How a potential on C4 polarizes the rest of 2-fluoropyridine

2-Fluoropyridine, C₅H₄FN, is the planar ring N–C(F)–CH–CH–CH–CH, numbered 1 to 6 in that order, with F7 on C2. The ring atoms lie on a circle in the yz plane, with z pointing from its centre to N1 and numbers increasing from +z towards +y, and outside bonds are radial. It has N1–C2 = 1.31, C2–C3 = 1.40, C3–C4 = 1.40, C4–C5 = 1.40, C5–C6 = 1.40, C6–N1 = 1.33, C2–F7 = 1.33 and C–H = 1.09 Å. Ĥ is the Coulomb Hamiltonian of 8 π electrons (42 more are frozen) in 7 orbitals: π₁² π₂² π₃² π₄² of Hartree–Fock (RHF) in cc-pVDZ, and the 3 virtual π combinations closest to the STO-3G space. Its rounded integrals define a finite-basis problem, not the continuum one. Energies are in Eh, with totals counted from E(RHF) = −345.575 Eh. The Fock levels are π₁ −0.704 (81% on F7), π₂ −0.544 (27% on N1), π₃ −0.395 (36% on C4), π₄ −0.351 (29% on C5), π₅ 0.200 (34% on C4), π₆ 0.215 (34% on C2) and π₇ 0.436. Percentages are uncertified weights of orbitals on atoms and, below, of vectors in excitations i → a of the RHF determinant (only the largest are listed).

ψ is the lowest of 490 ¹A′ states (in Cs), with energy E₀. Let O_b be the number of π electrons on atom b, in Löwdin-orthogonalized projections of the valence STO-3G functions. Adding −εO_a to Ĥ, where a is C4, changes ⟨O_b⟩ by εR_b to first order. Bound R_b, first when b is N1. Bounds are rounded outwards. Widths are taken from the printed bounds; other table entries, intermediate steps and diagnostics use unrounded values.

As an exception, the self-response's ratio to the uncoupled one comes from the printed numbers. Its range is rounded outwards.

R_b = 2⟨f|K⁻¹|g⟩, where K = Ĥ − E₀, and f and g are the parts of O_aψ and O_bψ orthogonal to ψ. An untimed diagonalization, then verified, supplies ψ and the gap in K ⪰ Δ for each symmetry in which f has a part:
symmetry | states | lowest state | Δ | f consists of | ‖f‖ | ‖g‖ | ⟨f, g⟩
¹A′ | 489 | 45% π₄ → π₅ | 0.242 | 43% π₃ → π₅ and 25% π₃ → π₇ | 0.6043 | 0.5946 | −0.0267

For any x and y, with residuals r = f − Kx and s = g − Ky, J = ⟨f, y⟩ + ⟨x, s⟩ is off by ⟨r|K⁻¹|s⟩. As ‖2K⁻¹ − 1/Δ‖ ≤ 1/Δ, R_b lies in 2J + (⟨r, s⟩ ± ‖r‖‖s‖)/Δ (Barnsley–Robinson). With x = y = 0 this is (−0.02671 ± 0.6043×0.5946)/0.242 ≈ [−1.60, 1.38]. Taking x = f/ω, with f's mean excitation energy ω = 0.512, and y likewise, gives −0.2020 + (−0.009235 ± 0.1362×0.1363)/0.242 ≈ [−0.32, −0.16]. Later rows make J stationary in larger spaces: the span of O_cψ over all atoms c, or excitations of the determinant. Widths are relative to the uncertified R_b = −0.242.
x and y | dimension | ms | 2J | centre shift | ± | R_b | relative width | R_a
x = y = 0 | 0 | 1 | 0 | −0.11 | 1.485 | [−1.60, 1.38] | 1230% | [0.00, 3.02]
x ∝ f, y ∝ g | 1 | 2 | −0.202 | −0.038 | 0.077 | [−0.32, −0.16] | 66% | [1.42, 1.58]
span of all O_cψ | 6 | 2 | −0.204 | −0.045 | 0.069 | [−0.32, −0.18] | 58% | [1.43, 1.58]
singles | 12 | 4 | −0.205 | −0.068 | 0.518 | [−0.80, 0.25] | 434% | [1.26, 2.38]
up to doubles | 90 | 4 | −0.226 | −0.033 | 0.362 | [−0.63, 0.11] | 306% | [1.34, 2.13]
up to triples | 254 | 4 | −0.2392 | −0.0078 | 0.0241 | [−0.271, −0.222] | 20% | [1.484, 1.532]
up to quadruples | 419 | 8 | −0.2417 | 0.0006 | 0.0089 | [−0.250, −0.232] | 7.4% | [1.488, 1.508]
up to quintuples | 479 | 9 | −0.241546 | −0.000074 | 0.000079 | [−0.24170, −0.24154] | 0.066% | [1.490315, 1.490387]

The 6 vectors made from the correlated ψ give an interval 5.3 times narrower than the 90 excitations of the determinant.

For all atoms, beside the uncertified sum over uncoupled RHF orbitals:
b | bonds from C4 | ⟨f, g⟩ | uncoupled | x ∝ f, y ∝ g | span of all O_cψ | up to quintuples | first of all the trial spaces to fix the sign
C4 | 0 | 0.3652 | 1.451 | [1.42, 1.58] | [1.43, 1.58] | [1.490315, 1.490387] | x ∝ f, y ∝ g
C3 | 1 | −0.1800 | −0.632 | [−0.82, −0.64] | [−0.81, −0.66] | [−0.723340, −0.723280] | x ∝ f, y ∝ g
C5 | 1 | −0.1698 | −0.568 | [−0.77, −0.60] | [−0.76, −0.61] | [−0.674415, −0.674384] | x ∝ f, y ∝ g
C2 | 2 | 0.0061 | 0.005 | [−0.03, 0.17] | [0.00, 0.15] | [0.07438, 0.07452] | up to triples
C6 | 2 | 0.0057 | 0.004 | [−0.01, 0.16] | [0.00, 0.16] | [0.074455, 0.074512] | up to triples
N1 | 3 | −0.0267 | −0.258 | [−0.32, −0.16] | [−0.32, −0.18] | [−0.24170, −0.24154] | x ∝ f, y ∝ g
F7 | 3 | −0.0005 | −0.001 | [−0.028, 0.026] | [−0.020, 0.021] | [−0.00003, 0.00011] | never

By the best bounds on R_a, the self-response is 1.02 to 1.03 times the uncoupled one.